Entropy of a lattice gas with plaquette interactions

Each site of the infinite square lattice is empty (0) or occupied (1). Every 2×2 block has Boltzmann weight 1 with no particle, one particle, just an adjacent pair or four particles; and is otherwise forbidden. Bound κ = lim Z^(1/N), where Z sums these weights on a rectangle of N sites with free boundaries. The entropy per site is ln κ.

Bounds are rounded outwards (lower ones down, upper ones up). Gaps and percentages come from the printed numbers.

Let λₙ and μₙ be the growth factors of Z per row on an open strip and on a cylinder, with rows of n sites. Building Z column by column instead uses a matrix S that is symmetric, because the weights are mirror symmetric. Rayleigh's principle for S, with half of a strip as trial vector, gives κ^(n−m) ≥ λₙ/λₘ for odd m < n, and tr Sⁿ gives κⁿ ≤ μₙ for even n (Calkin–Wilf).

Each growth factor is the top eigenvalue of a transfer matrix T. Rows equivalent under spatial symmetry form one class, as do those joined by a slash, which continue alike. Entry (i, j) sums the weights of all rows of class j that can follow one of class i. Rows that are forbidden, or that nothing can follow, are left out.

Strip of 1, on 0, 1: T = [1 1; 1 1], so λ₁ = 2.
Strip of 2, on 00, 01, 11: T = [1 2 1; 1 1 0; 1 0 1] has the characteristic factor x² − 2x − 2, so λ₂ = 1 + √3 ≈ 2.7321. Closing it changes nothing, so μ₂ = λ₂.
Strip of 3, on 000, 001/101, 010, 011, 111: T = [1 3 1 2 1; 1 3 0 0 0; 1 0 1 0 0; 1 0 0 1 0; 1 0 0 0 1] has the characteristic factor x² − 3x − 6, so λ₃ = (3 + √33)/2 ≈ 4.3723.
Cylinder of 3, on 000, 001, 011, 111: T = [1 3 3 1; 1 1 0 0; 1 0 1 0; 1 0 0 1] has the characteristic factor x² − 2x − 6, so μ₃ = 1 + √7 ≈ 3.6458.
Strip of 4, on 0000, 0001, 0010/0101, 0011/1011, 0110, 0111, 1001, 1111: T = [1 2 4 4 1 2 1 1; 1 2 2 2 0 0 1 0; 1 1 2 0 0 0 0 0; 1 1 0 2 0 0 0 0; 1 0 0 0 1 0 0 0; 1 0 0 0 0 1 0 0; 1 2 0 0 0 0 1 0; 1 0 0 0 0 0 0 1] has the characteristic factor x⁴ − 5x³ − 12x² + 16x + 8, so λ₄ ≈ 6.4466.
Cylinder of 4, on 0000, 0001/0101, 0011, 0111, 1111: T = [1 6 4 4 1; 1 3 0 0 0; 1 0 1 0 0; 1 0 0 1 0; 1 0 0 0 1] has the characteristic factor x³ − 5x² − 8x + 30, so μ₄ ≈ 5.4588.
Cylinder of 6, on 000000, 000001, 000011, 000101/010101, 000111/010111, 001001, 001011, 001111, 011011, 011111, 111111: T = [1 6 6 8 12 3 12 6 3 6 1; 1 4 2 4 2 1 2 0 0 0 0; 1 2 2 0 0 0 2 0 1 0 0; 1 3 0 4 0 0 0 0 0 0 0; 1 1 0 0 2 0 0 0 0 0 0; 1 2 0 0 0 1 0 0 0 0 0; 1 1 1 0 0 0 1 0 0 0 0; 1 0 0 0 0 0 0 1 0 0 0; 1 0 2 0 0 0 0 0 1 0 0; 1 0 0 0 0 0 0 0 0 1 0; 1 0 0 0 0 0 0 0 0 0 1] maps (56, 22, 12, 15, 8, 9, 8, 5, 7, 5, 5) to (685, 269, 147, 182, 94, 109, 98, 61, 87, 61, 61), so 94/8 ≤ μ₆ ≤ 87/7. Numerically, μ₆ ≈ 12.184.

Each eigenvalue lies between a Rayleigh quotient and the largest ratio (Tv)ᵢ/vᵢ of a positive vector (Collatz–Wielandt), and what follows uses those enclosures unrounded, or the exact values. The table skips some odd n, takes the best m, and gives the least gap so far in ln κ over the entropy, Δ ≈ 0.415 per site.
n | m | κ ≥ | κ ≤ | gap/Δ | time
2 | 1 | 1.3660 | 1.6529 | 46% | <0.01 s
3 | 1 | 1.4785 | – | 27% | <0.01 s
4 | 1 | 1.4771 | 1.5286 | 8.0% | <0.01 s
5 | 3 | 1.5045 | – | 3.8% | <0.01 s
6 | 5 | 1.5046 | 1.5170 | 2.0% | <0.01 s
8 | 7 | 1.5123 | 1.5153 | 0.48% | <0.01 s
10 | 9 | 1.51426 | 1.51498 | 0.11% | 0.01 s
12 | 11 | 1.51473 | 1.51492 | 0.030% | 0.03 s
14 | 13 | 1.514854 | 1.514898 | 0.0070% | 0.2 s
16 | 15 | 1.514883 | 1.514894 | 0.0017% | 0.7 s

Parity matters here: λ₃/λ₂ = 1.600 exceeds κ. In ln κ, the row n = 4 lies 6.1% of Δ below the best lower bound and 2.2% above the best upper one, whereas the naive λ₄^(1/4) = 1.593 lies 12% above the upper.

Altogether 0.4153382 ≤ ln κ ≤ 0.4153455. Averaging each interaction independently, like Pauling, gives κ ≈ 2 × 5/8 = 1.2500, whose logarithm lies 46% of Δ below the lower bound.